What an optimal P, Q and G certificate looks like

Example 1: the azide ion with its N1–N2 and N2–N3 bonds stretched to 2.00 Å, in cc-pVTZ

The azide ion (N₃⁻, SMILES [N-]=[N+]=[N-], with its heavy atoms numbered from the left), with its N1–N2 and N2–N3 bonds stretched from 1.16 to 2.00 Å. Its nuclei are fixed at these points, in Å:
N1 0 0 2
N2 0 0 0
N3 0 0 −2
We keep 16 electrons in 87 localized RHF/cc-pVTZ orbitals, and freeze 6 core electrons. Filled in Hartree–Fock: 1 = s(N1), 2 = πx(N1–N2), 3 = πy(N1–N2), 4 = s(N2), 5 = pz(N2), 6 = πx(N2–N3), 7 = πy(N2–N3), 8 = s(N3). Empty: 9 = pz(N1), 10 = πx*(N1–N2–N3), 11 = πy*(N1–N2–N3), 12 = pz(N3). Outer (empty, and beyond the valence shells): 13–37 = s, s′, px, py, pz, px′, py′, pz′, dxy, dyz, dz², dxz, dx²−y², dxy′, dyz′, dz²′, dxz′, dx²−y²′, f−3, f−2, f−1, f+0, f+1, f+2, f+3 on N1; 38–62 = s, s′, px, py, pz, px′, py′, pz′, dxy, dyz, dz², dxz, dx²−y², dxy′, dyz′, dz²′, dxz′, dx²−y²′, f−3, f−2, f−1, f+0, f+1, f+2, f+3 on N2; 63–87 = s, s′, px, py, pz, px′, py′, pz′, dxy, dyz, dz², dxz, dx²−y², dxy′, dyz′, dz²′, dxz′, dx²−y²′, f−3, f−2, f−1, f+0, f+1, f+2, f+3 on N3.

H is the Hamiltonian in these orbitals, defined by its integrals rounded to doubles, and E₀ is its lowest singlet energy, in this finite basis and not the continuum. Energies are in millihartree, measured from the Hartree–Fock energy, rounded to −162.69822 hartree. Hartree–Fock means the solution that our iterations reach, which need not be the lowest. Bounds are proved, rounding errors included, and other numbers are only computed. The bounds are rounded outwards, and the windows between them come from the printed numbers. A solve can stop short of its optimum, usually by under 0.1 millihartree, so two solves of the same program can differ slightly.

A lower bound L comes from a semidefinite program that writes H − L as a sum of squares, plus terms that vanish at this electron number and spin. The P, Q and G conditions supply the squares O†O in which O is a sum of terms a_p a_q (P), of terms a†_p a†_q (Q), or of terms a†_p a_q and a constant (G).

An upper bound comes from a trial state, for which we try two or more choices of orbitals and starting point, suggested by a rough solve of a larger program that also has squares of cubic operators, and keep the most promising. Apart from the bound, we compute the state's second-order perturbation correction, from a random sample of its terms if there are too many to sum.

A selected-CI trial state of about 1 million determinants in natural orbitals gives E₀ ≤ −749.5, and second-order perturbation theory would lower its energy by 93.1. P, Q and G give E₀ ≥ −1139.0, so the window between the bounds is 389.5 wide.

Each condition splits into blocks by the spin of O. Singlet P has the terms b(p,q) = (a_p↑ a_q↓ + a_q↑ a_p↓)/√2 and b(p,p) = a_p↑ a_p↓, and singlet Q has their adjoints. Singlet G has e(p,q) = (a†_p↑ a_q↑ + a†_p↓ a_q↓)/√2. For a triplet block we show one spin component, which carries the weight of all three. Every term of G has its Hartree–Fock mean subtracted. A block's weight is the sum of its squared coefficients, its rank counts its orthogonal squares that weigh over 1 millihartree, and its slack is the mean of its squares in the trial state. The slacks add up to the window, apart from rounding. A spin multiplet of squares counts once in the rank, and in full in the weight.
block | rank | weight | slack
singlet P | 3161 | 490000 | 71.73
triplet P | 2794 | 1100000 | 25.07
singlet Q | 32 | 1000 | 31.37
triplet Q | 3 | 44 | 0.60
singlet G | 642 | 260000 | 215.66
triplet G | 387 | 140000 | 44.97

Let Z be a block's Gram matrix, so that its squares sum to Σ Z_AB A†B over its terms A and B. A term's weight is Z_AA. Completing the square on A splits off Z_AA O†O, with O = Σ_B (Z_AB/Z_AA) B. The bound is tight only if O nearly annihilates the ground state. If Hartree–Fock dominates that state, O is built mostly of terms that annihilate Hartree–Fock, and uses the other terms X to cancel what correlation leaves. If X is nearly orthogonal to the rest of those, its best coefficient is about −Σ_B c_B ⟨X†B⟩/⟨X†X⟩, where the c_B are the coefficients of the terms that annihilate Hartree–Fock. Below, means are in the trial state, in thousandths.

Singlet P. Here are some of its heaviest terms.
term | orbitals | weight
b(64,64) | outer s′(N3) | 1100
b(39,39) | outer s′(N2) | 1000
b(70,64) | outer pz′(N3) and outer s′(N3) | 760
b(69,64) | outer py′(N3) and outer s′(N3) | 730
b(43,39) | outer px′(N2) and outer s′(N2) | 700
b(78,64) | outer dz²′(N3) and outer s′(N3) | 680
b(28,14) | outer dz²′(N1) and outer s′(N1) | 680
b(76,64) | outer dxy′(N3) and outer s′(N3) | 660

Complete the square on b(64,64). The largest term of O that doesn't annihilate Hartree–Fock is X = b(8,8), for s(N3), with ⟨X†X⟩ = 971. The largest that do are these.
term B | orbitals | coefficient | ⟨B†B⟩ | ⟨X†B⟩
b(64,64) | outer s′(N3) | 1.00 | 0.017 | −3
b(64,63) | outer s′(N3) and outer s(N3) | 0.19 | 0.037 | −5
b(69,69) | outer py′(N3) | 0.09 | 0.0077 | −2
b(68,68) | outer px′(N3) | 0.09 | 0.027 | −2
b(67,64) | outer pz(N3) and outer s′(N3) | −0.09 | 0.017 | 1
b(64,42) | outer s′(N3) and outer pz(N2) | −0.09 | 0.0026 | 1
b(70,70) | outer pz′(N3) | 0.09 | 0.016 | −2
b(63,63) | outer s(N3) | 0.06 | 0.49 | −18
These suggest −(−1.00·3 − 0.19·5 − 0.09·2 − 0.09·2 − 0.09·1 − 0.09·1 − 0.09·2 − 0.06·18)/971 = 0.006 for the coefficient of X, and the certificate has 0.024.
With only the terms that annihilate Hartree–Fock, ⟨O†O⟩ would be 0.42. With all its terms it is 0.27.

Complete the square on b(39,39). The largest term of O that doesn't annihilate Hartree–Fock is X = b(4,4), for s(N2), with ⟨X†X⟩ = 973. The largest that do are these.
term B | orbitals | coefficient | ⟨B†B⟩ | ⟨X†B⟩
b(39,39) | outer s′(N2) | 1.00 | 0.020 | −4
b(39,38) | outer s′(N2) and outer s(N2) | 0.21 | 0.044 | −5
b(44,44) | outer py′(N2) | 0.11 | 0.011 | −2
b(43,43) | outer px′(N2) | 0.11 | 0.025 | −2
b(45,45) | outer pz′(N2) | 0.10 | 0.016 | −2
b(53,39) | outer dz²′(N2) and outer s′(N2) | 0.06 | 0.0016 | 0
b(39,17) | outer s′(N2) and outer pz(N1) | −0.06 | 0.0031 | 1
b(67,39) | outer pz(N3) and outer s′(N2) | 0.06 | 0.0031 | −1
These suggest −(−1.00·4 − 0.21·5 − 0.11·2 − 0.11·2 − 0.10·2 − 0.06·1 − 0.06·1)/973 = 0.006 for the coefficient of X, and the certificate has 0.027.
With only the terms that annihilate Hartree–Fock, ⟨O†O⟩ would be 0.60. With all its terms it is 0.32.

Triplet P. Here are some of its heaviest terms.
term | orbitals | weight
a14↑ a1↑ | outer s′(N1) and s(N1) | 5200
a39↑ a4↑ | outer s′(N2) and s(N2) | 4900
a37↑ a31↑ | outer f+3(N1) and outer f−3(N1) | 2600
a62↑ a56↑ | outer f+3(N2) and outer f−3(N2) | 2400
a53↑ a5↑ | outer dz²′(N2) and pz(N2) | 2300
a28↑ a9↑ | outer dz²′(N1) and pz(N1) | 2000
a59↑ a5↑ | outer f+0(N2) and pz(N2) | 1900
a35↑ a34↑ | outer f+1(N1) and outer f+0(N1) | 1900

Complete the square on a14↑ a1↑. Its largest terms are these.
term B | orbitals | coefficient | ⟨B†B⟩
a14↑ a1↑ | outer s′(N1) and s(N1) | 1.00 | 0.056
a42↑ a1↑ | outer pz(N2) and s(N1) | 0.13 | 1.4
a18↑ a2↑ | outer px′(N1) and πx(N1–N2) | 0.13 | 0.090
a19↑ a3↑ | outer py′(N1) and πy(N1–N2) | 0.13 | 0.061
a17↑ a1↑ | outer pz(N1) and s(N1) | 0.12 | 4.1
a20↑ a9↑ | outer pz′(N1) and pz(N1) | 0.11 | 0.040
a13↑ a1↑ | outer s(N1) and s(N1) | −0.08 | 1.1
a14↑ a13↑ | outer s′(N1) and outer s(N1) | 0.08 | under 0.001
With only the terms that annihilate Hartree–Fock, ⟨O†O⟩ would be 0.01. With all its terms it is 0.01.

Complete the square on a35↑ a34↑. Its largest terms are these.
term B | orbitals | coefficient | ⟨B†B⟩
a35↑ a34↑ | outer f+1(N1) and outer f+0(N1) | 1.00 | 0.0025
a36↑ a35↑ | outer f+2(N1) and outer f+1(N1) | 0.41 | under 0.001
a33↑ a32↑ | outer f−1(N1) and outer f−2(N1) | −0.41 | under 0.001
a29↑ a28↑ | outer dxz′(N1) and outer dz²′(N1) | 0.41 | 0.0022
a24↑ a23↑ | outer dxz(N1) and outer dz²(N1) | 0.26 | 0.12
a28↑ a24↑ | outer dz²′(N1) and outer dxz(N1) | 0.12 | under 0.001
a29↑ a23↑ | outer dxz′(N1) and outer dz²(N1) | −0.11 | under 0.001
a20↑ a18↑ | outer pz′(N1) and outer px′(N1) | −0.08 | 0.0051
With only the terms that annihilate Hartree–Fock, ⟨O†O⟩ would be 0.05. With all its terms it is 0.07.

Singlet Q. Here are some of its heaviest terms.
term | orbitals | weight
b(4,4)† | s(N2) | 60
b(1,1)† | s(N1) | 56
b(3,3)† | πy(N1–N2) | 47
b(5,4)† | pz(N2) and s(N2) | 37
b(3,2)† | πy(N1–N2) and πx(N1–N2) | 30
b(5,5)† | pz(N2) | 27
b(10,2)† | πx*(N1–N2–N3) and πx(N1–N2) | 25
b(10,4)† | πx*(N1–N2–N3) and s(N2) | 21

Complete the square on b(4,4)†. The largest term of O that doesn't annihilate Hartree–Fock is X = b(10,10)†, for πx*(N1–N2–N3), with ⟨X†X⟩ = 607. The largest that do are these.
term B | orbitals | coefficient | ⟨B†B⟩ | ⟨X†B⟩
b(4,4)† | s(N2) | 1.00 | 4.0 | −16
b(5,5)† | pz(N2) | 0.48 | 19.0 | −5
b(10,2)† | πx*(N1–N2–N3) and πx(N1–N2) | −0.33 | 120.5 | 208
b(10,6)† | πx*(N1–N2–N3) and πx(N2–N3) | −0.33 | 120.6 | 208
b(11,7)† | πy*(N1–N2–N3) and πy(N2–N3) | −0.33 | 328.8 | 3
b(11,3)† | πy*(N1–N2–N3) and πy(N1–N2) | −0.33 | 328.9 | 3
b(12,4)† | pz(N3) and s(N2) | −0.21 | 10.1 | 3
b(9,4)† | pz(N1) and s(N2) | 0.21 | 10.1 | −3
These suggest −(−1.00·16 − 0.48·5 − 0.33·208 − 0.33·208 − 0.33·3 − 0.33·3 − 0.21·3 − 0.21·3)/607 = 0.262 for the coefficient of X, and the certificate has 0.414.
With only the terms that annihilate Hartree–Fock, ⟨O†O⟩ would be 134. With all its terms it is 47.8.

Singlet G. Here are some of its heaviest terms.
term | orbitals | weight
e(1,14) | outer s′(N1) → s(N1) | 2700
e(4,39) | outer s′(N2) → s(N2) | 2600
e(5,53) | outer dz²′(N2) → pz(N2) | 1100
e(5,59) | outer f+0(N2) → pz(N2) | 920
e(5,45) | outer pz′(N2) → pz(N2) | 890
e(9,28) | outer dz²′(N1) → pz(N1) | 860
e(5,60) | outer f+1(N2) → pz(N2) | 840
e(4,53) | outer dz²′(N2) → s(N2) | 780

Complete the square on e(1,14). The largest term of O that doesn't annihilate Hartree–Fock is X = e(16,3), for πy(N1–N2) → outer py(N1), with ⟨X†X⟩ = 639. The largest that do are these.
term B | orbitals | coefficient | ⟨B†B⟩ | ⟨X†B⟩
e(1,14) | outer s′(N1) → s(N1) | 1.00 | 0.24 | −4
e(9,20) | outer pz′(N1) → pz(N1) | 0.31 | 0.18 | −2
e(2,18) | outer px′(N1) → πx(N1–N2) | 0.30 | 0.19 | −2
e(3,19) | outer py′(N1) → πy(N1–N2) | 0.30 | 0.15 | 0
e(16,19) | outer py′(N1) → outer py(N1) | 0.14 | 0.19 | −4
e(15,18) | outer px′(N1) → outer px(N1) | 0.14 | 0.24 | 0
e(1,17) | outer pz(N1) → s(N1) | 0.13 | 0.66 | −6
e(1,42) | outer pz(N2) → s(N1) | 0.13 | 0.22 | −3
These suggest −(−1.00·4 − 0.31·2 − 0.30·2 − 0.14·4 − 0.13·6 − 0.13·3)/639 = 0.011 for the coefficient of X, and the certificate has 0.025.
With only the terms that annihilate Hartree–Fock, ⟨O†O⟩ would be 1.7. With all its terms it is 0.63.

Complete the square on e(9,28). The largest term of O that doesn't annihilate Hartree–Fock is X = e(9,1), for s(N1) → pz(N1), with ⟨X†X⟩ = 647. The largest that do are these.
term B | orbitals | coefficient | ⟨B†B⟩ | ⟨X†B⟩
e(9,28) | outer dz²′(N1) → pz(N1) | 1.00 | 0.10 | 2
e(3,27) | outer dyz′(N1) → πy(N1–N2) | 0.60 | 0.074 | 0
e(2,29) | outer dxz′(N1) → πx(N1–N2) | 0.60 | 0.062 | 0
e(5,28) | outer dz²′(N1) → pz(N2) | −0.41 | 0.078 | 0
e(1,17) | outer pz(N1) → s(N1) | −0.37 | 0.66 | −6
e(9,23) | outer dz²(N1) → pz(N1) | −0.29 | 2.4 | −15
e(2,24) | outer dxz(N1) → πx(N1–N2) | −0.26 | 1.6 | −18
These suggest −(1.00·2 + 0.37·6 + 0.29·15 + 0.26·18)/647 = −0.020 for the coefficient of X, and the certificate has −0.067.
With only the terms that annihilate Hartree–Fock, ⟨O†O⟩ would be 2.8. With all its terms it is 1.6.

Triplet G. Here are some of its heaviest terms.
term | orbitals | weight
a†1↓ a14↑ | outer s′(N1) → s(N1) | 1600
a†4↓ a39↑ | outer s′(N2) → s(N2) | 1500
a†1↓ a31↑ | outer f−3(N1) → s(N1) | 710
a†1↓ a34↑ | outer f+0(N1) → s(N1) | 690
a†5↓ a59↑ | outer f+0(N2) → pz(N2) | 670
a†4↓ a62↑ | outer f+3(N2) → s(N2) | 650
a†4↓ a59↑ | outer f+0(N2) → s(N2) | 640
a†1↓ a36↑ | outer f+2(N1) → s(N1) | 630

Complete the square on a†1↓ a14↑. The largest term of O that doesn't annihilate Hartree–Fock is X = a†14↓ a1↑, for s(N1) → outer s′(N1), with ⟨X†X⟩ = 983. The largest that do are these.
term B | orbitals | coefficient | ⟨B†B⟩ | ⟨X†B⟩
a†1↓ a14↑ | outer s′(N1) → s(N1) | 1.00 | 0.046 | 3
a†1↓ a13↑ | outer s(N1) → s(N1) | −0.21 | 0.84 | 4
a†1↓ a42↑ | outer pz(N2) → s(N1) | 0.20 | 0.070 | 1
a†2↓ a18↑ | outer px′(N1) → πx(N1–N2) | 0.19 | 0.095 | 1
a†3↓ a19↑ | outer py′(N1) → πy(N1–N2) | 0.19 | 0.10 | 1
a†1↓ a17↑ | outer pz(N1) → s(N1) | 0.16 | 0.51 | 1
These suggest −(1.00·3 − 0.21·4 + 0.20·1 + 0.19·1 + 0.19·1 + 0.16·1)/983 = −0.003 for the coefficient of X, and the certificate has −0.007.
With only the terms that annihilate Hartree–Fock, ⟨O†O⟩ would be 0.06. With all its terms it is 0.06.

Complete the square on a†4↓ a59↑. The largest term of O that doesn't annihilate Hartree–Fock is X = a†48↓ a5↑, for pz(N2) → outer dz²(N2), with ⟨X†X⟩ = 797. The largest that do are these.
term B | orbitals | coefficient | ⟨B†B⟩ | ⟨X†B⟩
a†4↓ a59↑ | outer f+0(N2) → s(N2) | 1.00 | 0.035 | 3
a†5↓ a53↑ | outer dz²′(N2) → pz(N2) | −0.20 | 0.054 | 0
a†4↓ a42↑ | outer pz(N2) → s(N2) | −0.20 | 0.20 | 2
a†5↓ a48↑ | outer dz²(N2) → pz(N2) | 0.13 | 0.71 | 8
a†5↓ a39↑ | outer s′(N2) → pz(N2) | −0.10 | 0.070 | −1
These suggest −(1.00·3 − 0.20·2 + 0.13·8 + 0.10·1)/797 = −0.005 for the coefficient of X, and the certificate has −0.011.
With only the terms that annihilate Hartree–Fock, ⟨O†O⟩ would be 0.10. With all its terms it is 0.10.

Example 2: the thiocyanate ion with its N–C–S angle at 125°, in 6-31G**

The definitions and methods carry over from above, with every symbol now referring to this example.

The thiocyanate ion (CNS⁻, SMILES N#C[S-]), with its N–C–S angle set to 125°. Its nuclei are fixed at these points, in Å:
N 0.577 1.467 0
C −0.304 0.705 0
S −0.138 −0.906 0
We keep 16 electrons in 39 localized RHF/6-31G** orbitals, and freeze 14 core electrons. Filled in Hartree–Fock: 1 = sp(N), 2 = σ(N–C), 3 = π(N–C), 4 = πz(N–C), 5 = σ(C–S), 6 = s(S), 7 = pz(S), 8 = p(S). Empty: 9 = σ*(N–C), 10 = π*(N–C), 11 = πz*(N–C), 12 = σ*(C–S). Outer (empty, and beyond the valence shells): 13–21 = s, px, py, pz, dxy, dyz, dz², dxz, dx²−y² on N; 22–30 = s, px, py, pz, dxy, dyz, dz², dxz, dx²−y² on C; 31–39 = s, px, py, pz, dxy, dyz, dz², dxz, dx²−y² on S.

Energies are in millihartree, measured from the Hartree–Fock energy, rounded to −489.79333 hartree.

A selected-CI trial state of about 500,000 determinants in localized orbitals gives E₀ ≤ −414.4, and second-order perturbation theory would lower its energy by 21.7. P, Q and G give E₀ ≥ −579.4, so the window between the bounds is 165.0 wide.

block | rank | weight | slack
singlet P | 488 | 40000 | 26.44
triplet P | 378 | 85000 | 19.84
singlet Q | 22 | 1600 | 8.26
triplet Q | 2 | 130 | 0.72
singlet G | 240 | 60000 | 83.12
triplet G | 142 | 27000 | 26.54

Singlet P. Here are some of its heaviest terms.
term | orbitals | weight
b(17,17) | outer dxy(N) | 360
b(20,20) | outer dxz(N) | 340
b(21,21) | outer dx²−y²(N) | 340
b(19,19) | outer dz²(N) | 330
b(18,18) | outer dyz(N) | 330
b(26,26) | outer dxy(C) | 320
b(28,28) | outer dz²(C) | 320
b(29,29) | outer dxz(C) | 310

Complete the square on b(17,17). The largest term of O that doesn't annihilate Hartree–Fock is X = b(1,1), for sp(N), with ⟨X†X⟩ = 977. The largest that do are these.
term B | orbitals | coefficient | ⟨B†B⟩ | ⟨X†B⟩
b(17,17) | outer dxy(N) | 1.00 | 0.36 | −15
b(21,21) | outer dx²−y²(N) | 0.86 | 0.39 | −15
b(18,18) | outer dyz(N) | 0.33 | 0.44 | −12
b(20,20) | outer dxz(N) | 0.33 | 0.39 | −11
b(19,19) | outer dz²(N) | 0.17 | 0.41 | −10
b(21,10) | outer dx²−y²(N) and π*(N–C) | 0.15 | 0.94 | −26
These suggest −(−1.00·15 − 0.86·15 − 0.33·12 − 0.33·11 − 0.17·10 − 0.15·26)/977 = 0.042 for the coefficient of X, and the certificate has 0.094.
With only the terms that annihilate Hartree–Fock, ⟨O†O⟩ would be 5.6. With all its terms it is 3.5.

Complete the square on b(19,19). The largest term of O that doesn't annihilate Hartree–Fock is X = b(1,1), for sp(N), with ⟨X†X⟩ = 977. The largest that do are these.
term B | orbitals | coefficient | ⟨B†B⟩ | ⟨X†B⟩
b(19,19) | outer dz²(N) | 1.00 | 0.41 | −10
b(20,20) | outer dxz(N) | 0.75 | 0.39 | −11
b(18,18) | outer dyz(N) | 0.75 | 0.44 | −12
b(17,17) | outer dxy(N) | 0.18 | 0.36 | −15
b(21,21) | outer dx²−y²(N) | 0.16 | 0.39 | −15
These suggest −(−1.00·10 − 0.75·11 − 0.75·12 − 0.18·15 − 0.16·15)/977 = 0.033 for the coefficient of X, and the certificate has 0.089.
With only the terms that annihilate Hartree–Fock, ⟨O†O⟩ would be 7.1. With all its terms it is 5.1.

Triplet P. Here are some of its heaviest terms.
term | orbitals | weight
a17↑ a1↑ | outer dxy(N) and sp(N) | 1200
a21↑ a1↑ | outer dx²−y²(N) and sp(N) | 1100
a21↑ a17↑ | outer dx²−y²(N) and outer dxy(N) | 1000
a19↑ a4↑ | outer dz²(N) and πz(N–C) | 860
a20↑ a1↑ | outer dxz(N) and sp(N) | 830
a18↑ a4↑ | outer dyz(N) and πz(N–C) | 810
a18↑ a1↑ | outer dyz(N) and sp(N) | 800
a13↑ a1↑ | outer s(N) and sp(N) | 800

Complete the square on a17↑ a1↑. Its largest terms are these.
term B | orbitals | coefficient | ⟨B†B⟩
a17↑ a1↑ | outer dxy(N) and sp(N) | 1.00 | 0.93
a21↑ a3↑ | outer dx²−y²(N) and π(N–C) | −0.32 | 1.2
a19↑ a1↑ | outer dz²(N) and sp(N) | −0.30 | 1.4
a14↑ a1↑ | outer px(N) and sp(N) | −0.29 | 1.1
a17↑ a2↑ | outer dxy(N) and σ(N–C) | −0.27 | 1.3
a15↑ a1↑ | outer py(N) and sp(N) | −0.27 | 1.3
a19↑ a2↑ | outer dz²(N) and σ(N–C) | 0.15 | 1.6
With only the terms that annihilate Hartree–Fock, ⟨O†O⟩ would be 0.27. With all its terms it is 0.26.

Complete the square on a18↑ a4↑. Its largest terms are these.
term B | orbitals | coefficient | ⟨B†B⟩
a18↑ a4↑ | outer dyz(N) and πz(N–C) | 1.00 | 1.0
a19↑ a3↑ | outer dz²(N) and π(N–C) | −0.47 | 1.5
a19↑ a1↑ | outer dz²(N) and sp(N) | 0.44 | 1.4
a19↑ a2↑ | outer dz²(N) and σ(N–C) | −0.24 | 1.6
a18↑ a11↑ | outer dyz(N) and πz*(N–C) | 0.18 | 0.095
With only the terms that annihilate Hartree–Fock, ⟨O†O⟩ would be 0.48. With all its terms it is 0.48.

Singlet Q. Here are some of its heaviest terms.
term | orbitals | weight
b(2,2)† | σ(N–C) | 230
b(1,1)† | sp(N) | 170
b(5,5)† | σ(C–S) | 140
b(6,6)† | s(S) | 120
b(4,2)† | πz(N–C) and σ(N–C) | 94
b(3,2)† | π(N–C) and σ(N–C) | 85
b(8,6)† | p(S) and s(S) | 77
b(7,6)† | pz(S) and s(S) | 67

Complete the square on b(2,2)†. The largest term of O that doesn't annihilate Hartree–Fock is X = b(9,9)†, for σ*(N–C), with ⟨X†X⟩ = 983. The largest that do are these.
term B | orbitals | coefficient | ⟨B†B⟩ | ⟨X†B⟩
b(2,2)† | σ(N–C) | 1.00 | 3.0 | −36
b(4,4)† | πz(N–C) | 0.16 | 14.7 | −13
b(2,1)† | σ(N–C) and sp(N) | −0.16 | 1.0 | 10
b(3,3)† | π(N–C) | 0.15 | 26.0 | −11
b(5,2)† | σ(C–S) and σ(N–C) | −0.10 | 0.65 | 6
These suggest −(−1.00·36 − 0.16·13 − 0.16·10 − 0.15·11 − 0.10·6)/983 = 0.043 for the coefficient of X, and the certificate has 0.057.
With only the terms that annihilate Hartree–Fock, ⟨O†O⟩ would be 6.9. With all its terms it is 4.3.

Triplet Q. Here are some of its heaviest terms.
term | orbitals | weight
a†8↑ a†7↑ | p(S) and pz(S) | 38
a†10↑ a†3↑ | π*(N–C) and π(N–C) | 35
a†11↑ a†4↑ | πz*(N–C) and πz(N–C) | 21
a†9↑ a†2↑ | σ*(N–C) and σ(N–C) | 10

Complete the square on a†8↑ a†7↑. The largest term of O that doesn't annihilate Hartree–Fock is X = a†11↑ a†10↑, for πz*(N–C) and π*(N–C), with ⟨X†X⟩ = 923. The largest that do are these.
term B | orbitals | coefficient | ⟨B†B⟩ | ⟨X†B⟩
a†8↑ a†7↑ | p(S) and pz(S) | 1.00 | 1.9 | 9
a†8↑ a†4↑ | p(S) and πz(N–C) | −0.28 | 0.66 | −6
a†7↑ a†3↑ | pz(S) and π(N–C) | 0.24 | 0.99 | 6
a†4↑ a†3↑ | πz(N–C) and π(N–C) | −0.13 | 4.7 | −44
a†11↑ a†3↑ | πz*(N–C) and π(N–C) | 0.09 | 41.9 | −18
a†7↑ a†2↑ | pz(S) and σ(N–C) | 0.09 | 0.18 | 0
a†4↑ a†2↑ | πz(N–C) and σ(N–C) | −0.07 | 1.1 | 1
a†7↑ a†6↑ | pz(S) and s(S) | −0.05 | 1.2 | −5
These suggest −(1.00·9 + 0.28·6 + 0.24·6 + 0.13·44 − 0.09·18 − 0.07·1 + 0.05·5)/923 = −0.018 for the coefficient of X, and the certificate has −0.037.
With only the terms that annihilate Hartree–Fock, ⟨O†O⟩ would be 2.9. With all its terms it is 1.7.

Singlet G. Here are some of its heaviest terms.
term | orbitals | weight
e(2,9) | σ*(N–C) → σ(N–C) | 760
e(1,17) | outer dxy(N) → sp(N) | 660
e(1,21) | outer dx²−y²(N) → sp(N) | 600
e(1,13) | outer s(N) → sp(N) | 580
e(5,26) | outer dxy(C) → σ(C–S) | 580
e(2,17) | outer dxy(N) → σ(N–C) | 530
e(4,19) | outer dz²(N) → πz(N–C) | 530
e(5,30) | outer dx²−y²(C) → σ(C–S) | 520

Complete the square on e(2,9). The largest term of O that doesn't annihilate Hartree–Fock is X = e(10,3), for π(N–C) → π*(N–C), with ⟨X†X⟩ = 952. The largest that do are these.
term B | orbitals | coefficient | ⟨B†B⟩ | ⟨X†B⟩
e(2,9) | σ*(N–C) → σ(N–C) | 1.00 | 9.0 | −53
e(2,26) | outer dxy(C) → σ(N–C) | −0.44 | 0.42 | −1
e(2,17) | outer dxy(N) → σ(N–C) | 0.38 | 0.56 | 0
e(4,11) | πz*(N–C) → πz(N–C) | 0.33 | 35.8 | −118
e(3,10) | π*(N–C) → π(N–C) | 0.32 | 45.8 | −139
e(2,28) | outer dz²(C) → σ(N–C) | 0.25 | 0.17 | −1
These suggest −(−1.00·53 + 0.44·1 − 0.33·118 − 0.32·139 − 0.25·1)/952 = 0.143 for the coefficient of X, and the certificate has 0.170.
With only the terms that annihilate Hartree–Fock, ⟨O†O⟩ would be 67.5. With all its terms it is 4.2.

Complete the square on e(4,19). The largest term of O that doesn't annihilate Hartree–Fock is X = e(11,1), for sp(N) → πz*(N–C), with ⟨X†X⟩ = 952. The largest that do are these.
term B | orbitals | coefficient | ⟨B†B⟩ | ⟨X†B⟩
e(4,19) | outer dz²(N) → πz(N–C) | 1.00 | 2.0 | −24
e(3,18) | outer dyz(N) → π(N–C) | −0.57 | 0.81 | 14
e(1,18) | outer dyz(N) → sp(N) | 0.53 | 0.62 | −11
e(1,20) | outer dxz(N) → sp(N) | 0.52 | 0.60 | −11
e(3,20) | outer dxz(N) → π(N–C) | 0.48 | 0.56 | −11
e(2,20) | outer dxz(N) → σ(N–C) | −0.34 | 0.39 | 8
These suggest −(−1.00·24 − 0.57·14 − 0.53·11 − 0.52·11 − 0.48·11 − 0.34·8)/952 = 0.054 for the coefficient of X, and the certificate has 0.094.
With only the terms that annihilate Hartree–Fock, ⟨O†O⟩ would be 17.9. With all its terms it is 4.8.

Triplet G. Here are some of its heaviest terms.
term | orbitals | weight
a†1↓ a17↑ | outer dxy(N) → sp(N) | 540
a†1↓ a21↑ | outer dx²−y²(N) → sp(N) | 520
a†5↓ a30↑ | outer dx²−y²(C) → σ(C–S) | 400
a†5↓ a26↑ | outer dxy(C) → σ(C–S) | 390
a†1↓ a20↑ | outer dxz(N) → sp(N) | 370
a†4↓ a19↑ | outer dz²(N) → πz(N–C) | 370
a†1↓ a18↑ | outer dyz(N) → sp(N) | 350
a†2↓ a26↑ | outer dxy(C) → σ(N–C) | 340

Complete the square on a†1↓ a17↑. The largest term of O that doesn't annihilate Hartree–Fock is X = a†17↓ a1↑, for sp(N) → outer dxy(N), with ⟨X†X⟩ = 983. The largest that do are these.
term B | orbitals | coefficient | ⟨B†B⟩ | ⟨X†B⟩
a†1↓ a17↑ | outer dxy(N) → sp(N) | 1.00 | 0.62 | 15
a†3↓ a21↑ | outer dx²−y²(N) → π(N–C) | 0.45 | 0.28 | −4
a†1↓ a19↑ | outer dz²(N) → sp(N) | −0.32 | 0.60 | −4
a†4↓ a20↑ | outer dxz(N) → πz(N–C) | 0.32 | 0.36 | 1
a†4↓ a18↑ | outer dyz(N) → πz(N–C) | 0.32 | 0.38 | 1
These suggest −(1.00·15 − 0.45·4 + 0.32·4 + 0.32·1 + 0.32·1)/983 = −0.015 for the coefficient of X, and the certificate has −0.027.
With only the terms that annihilate Hartree–Fock, ⟨O†O⟩ would be 1.2. With all its terms it is 0.56.

Complete the square on a†5↓ a30↑. The largest term of O that doesn't annihilate Hartree–Fock is X = a†10↓ a5↑, for σ(C–S) → π*(N–C), with ⟨X†X⟩ = 938. The largest that do are these.
term B | orbitals | coefficient | ⟨B†B⟩ | ⟨X†B⟩
a†5↓ a30↑ | outer dx²−y²(C) → σ(C–S) | 1.00 | 0.41 | 10
a†3↓ a26↑ | outer dxy(C) → π(N–C) | 0.40 | 0.27 | 1
a†4↓ a27↑ | outer dyz(C) → πz(N–C) | 0.28 | 0.24 | 1
a†5↓ a24↑ | outer py(C) → σ(C–S) | −0.22 | 0.24 | −5
a†7↓ a27↑ | outer dyz(C) → pz(S) | 0.21 | 0.11 | 1
a†8↓ a26↑ | outer dxy(C) → p(S) | 0.18 | 0.064 | 1
a†5↓ a21↑ | outer dx²−y²(N) → σ(C–S) | 0.17 | 0.042 | −2
a†5↓ a28↑ | outer dz²(C) → σ(C–S) | 0.15 | 0.30 | 2
These suggest −(1.00·10 + 0.40·1 + 0.28·1 + 0.22·5 + 0.21·1 + 0.18·1 − 0.17·2 + 0.15·2)/938 = −0.013 for the coefficient of X, and the certificate has −0.025.
With only the terms that annihilate Hartree–Fock, ⟨O†O⟩ would be 1.2. With all its terms it is 0.92.